Moment hierarchy for a compass-type model on the lonsdaleite lattice, K = (1, 1)

Spins 1/2 with Pauli matrices σ = (X, Y, Z) sit on the infinite lonsdaleite lattice (hexagonal diamond). Its 3D cell has four sites (A1 to A4), and A4(−1,0,0) is A4 shifted by (−1,0,0) cells. Each cell's eight bonds form two symmetry classes:
class 1, K₁ = 1: x-bonds A1–A4, A1–A4(−1,0,0), A1–A4(0,1,0), A2–A3, A2–A3(−1,0,0), A2–A3(0,1,0) (making sheets)
class 2, K₂ = 1: y-bonds A1–A2, A3–A4(0,0,1) (making dimers)
H = Σ K σᵞᵢσᵞⱼ counts each bond once. Here γ is the bond's own axis. Bound the ground-state energy per site, e.

Bounds and proved ranges are rounded outwards (lower ends down, upper ends up). Gaps and percentages come from the printed numbers.

Let k₁, k₂ be the means of ⟨σᵞσᵞ⟩ over each class. Then e = 1.5 k₁ + 0.5 k₂. Squares give a first bound. Products are symmetrized, so that anticommuting strings cancel, and a string outside H is bounded by ±1.
Call A1 site 0 and A4, A4(−1,0,0), A4(0,1,0), A2 sites 1 to 4, with T₁ = X₀X₁+X₀X₂+X₀X₃ and T₂ = Y₀Y₄. For V = 3.2 + T₁ + T₂,
  0 ≤ V² = 10.24 + 6.4 T₁ + 6.4 T₂ + T₁² + 2T₁T₂ + T₂².
On average T₁ = 3k₁, T₂ = k₂, T₁² ≤ 9, T₁T₂ = 0 and T₂² = 1, so 19.2 k₁ + 6.4 k₂ ≥ −20.24.
Multiplying by 0.078125 gives e ≥ −1.5813.

Any state bounds e from above. These repeat a unit along the given cell vectors, perhaps with commuting or disjoint gates on top, so that interval arithmetic can evaluate them on the infinite lattice.
optimized unit | repeated by | e ≤
four unentangled spins | (1,0,0) (0,1,0) (0,0,1) | −1.5 + 10⁻⁶
four spins with 8 commuting gates exp(−iθSᶻSᶻ), one a bond, in local axes | (1,0,0) (0,1,0) (0,0,1) | −1.5416
one 16-site cluster | (2,2,0) (1,0,1) (1,0,−1) | −1.5259
one 16-site cluster joined by three 4-site and one 3-site gate | (1,2,0) (1,0,1) (1,0,−1) | −1.5416

The matrix ⟨P†Q⟩ over any list of operators is positive semidefinite in every state. A ground state averaged over symmetries keeps its energy, so entries can be equated under translations and 24 point operations, and many vanish or coincide by spin symmetries and time reversal. Optimizing over the remaining entries, or moments, is a semidefinite program, whose dual certificate is verified in interval arithmetic. The list is centred on A1, with 1 included, and reach is the sum of an operator's sites' distances from the centre, in bonds. For example, with A1, A4, A2, A4(−1,0,0) as sites 0 to 3, the matrix's real part includes
P \ Q | X₀ | X₁ | X₃ | iZ₀Y₂
X₀ | 1 | k₁ | k₁ | k₂
X₁ | k₁ | 1 | ⟨X₁X₃⟩ | 0
X₃ | k₁ | ⟨X₁X₃⟩ | 1 | 0
iZ₀Y₂ | k₂ | 0 | 0 | 1

rung | operators added (how many) | moments | e ≥ | relative gap to −1.5416 | uncertified k₁, k₂ | seconds
1 | X, Y, Z to reach 1 (15); H's own bond strings to reach 1 (4) | 3 | −1.5812 | 2.6% | −0.95, −0.32 | <0.1
2 | X, Y, Z to reach 6 (747); H's own bond strings to reach 9 (228) | 358 | −1.5812 | 2.6% | −0.95, −0.32 | 0.9
3 | other Pauli strings on bonds to reach 11 (3072) | 425 | −1.5469 | 0.34% | −0.97, −0.19 | 1
4 | products of spins two steps apart to reach 4 (702) | 834 | −1.5445 | 0.19% | −0.97, −0.18 | 2
5 | three-spin products to reach 3 (486) | 958 | −1.5419 | 0.019% | −0.97, −0.17 | 3
6 | products of spins two steps apart to reach 8 (4266); three-spin products to reach 7 (2106) | 2172 | −1.5419 | 0.019% | −0.97, −0.17 | 15
Three-spin products live on connected triples.

Starting from rung 5's −1.5419, each group of operators is either dropped or extended by one shell, and the extensions' gains were used to choose rung 6:
operators | e ≥ if dropped | next reach (how many) | moments | e ≥ if extended
X, Y, Z | −1.5419 | not run | – | –
H's own bond strings | −1.5421 | 11 (384) | 1344 | −1.5419
other Pauli strings on bonds | −1.5419 | not run | – | –
products of spins two steps apart | −1.5419 | 6 (1998) | 1287 | −1.5419
three-spin products | −1.5445 | 5 (810) | 1037 | −1.5419

Rung 5 raises the −1.5813 worked out above to −1.5419, with a separate certificate that isn't printed. So −1.5419 ≤ e ≤ −1.5416. Diagonalizing 16 sites with periods (2,0,0) (1,2,0) (0,0,1) gives an uncertified −1.5418. Minimizing and maximizing a mean under rung 5 and e ≤ −1.5416 bounds it too.
symmetry-averaged mean | rung 6, uncertified | best trial state | proved range
k₁ | −0.972 | −0.972 | −0.977 to −0.967
k₂ | −0.168 | −0.167 | −0.182 to −0.155

At other values of K₂, rung 5 and a state with commuting gates, its repeating unit and angles chosen afresh for each row, give these bounds, beside the rung's uncertified means:
K₂ | e ≥ | e ≤ | relative gap | k₁ | k₂
0.25 | −1.5027 | −1.5026 | 0.0067% | −1.00 | −0.04
0.5 | −1.5105 | −1.5104 | 0.0066% | −0.99 | −0.08
0.75 | −1.5236 | −1.5234 | 0.013% | −0.98 | −0.13
1.25 | −1.5656 | −1.5651 | 0.032% | −0.96 | −0.21
1.5 | −1.5947 | −1.5937 | 0.063% | −0.94 | −0.26
2 | −1.6696 | −1.6666 | 0.18% | −0.88 | −0.34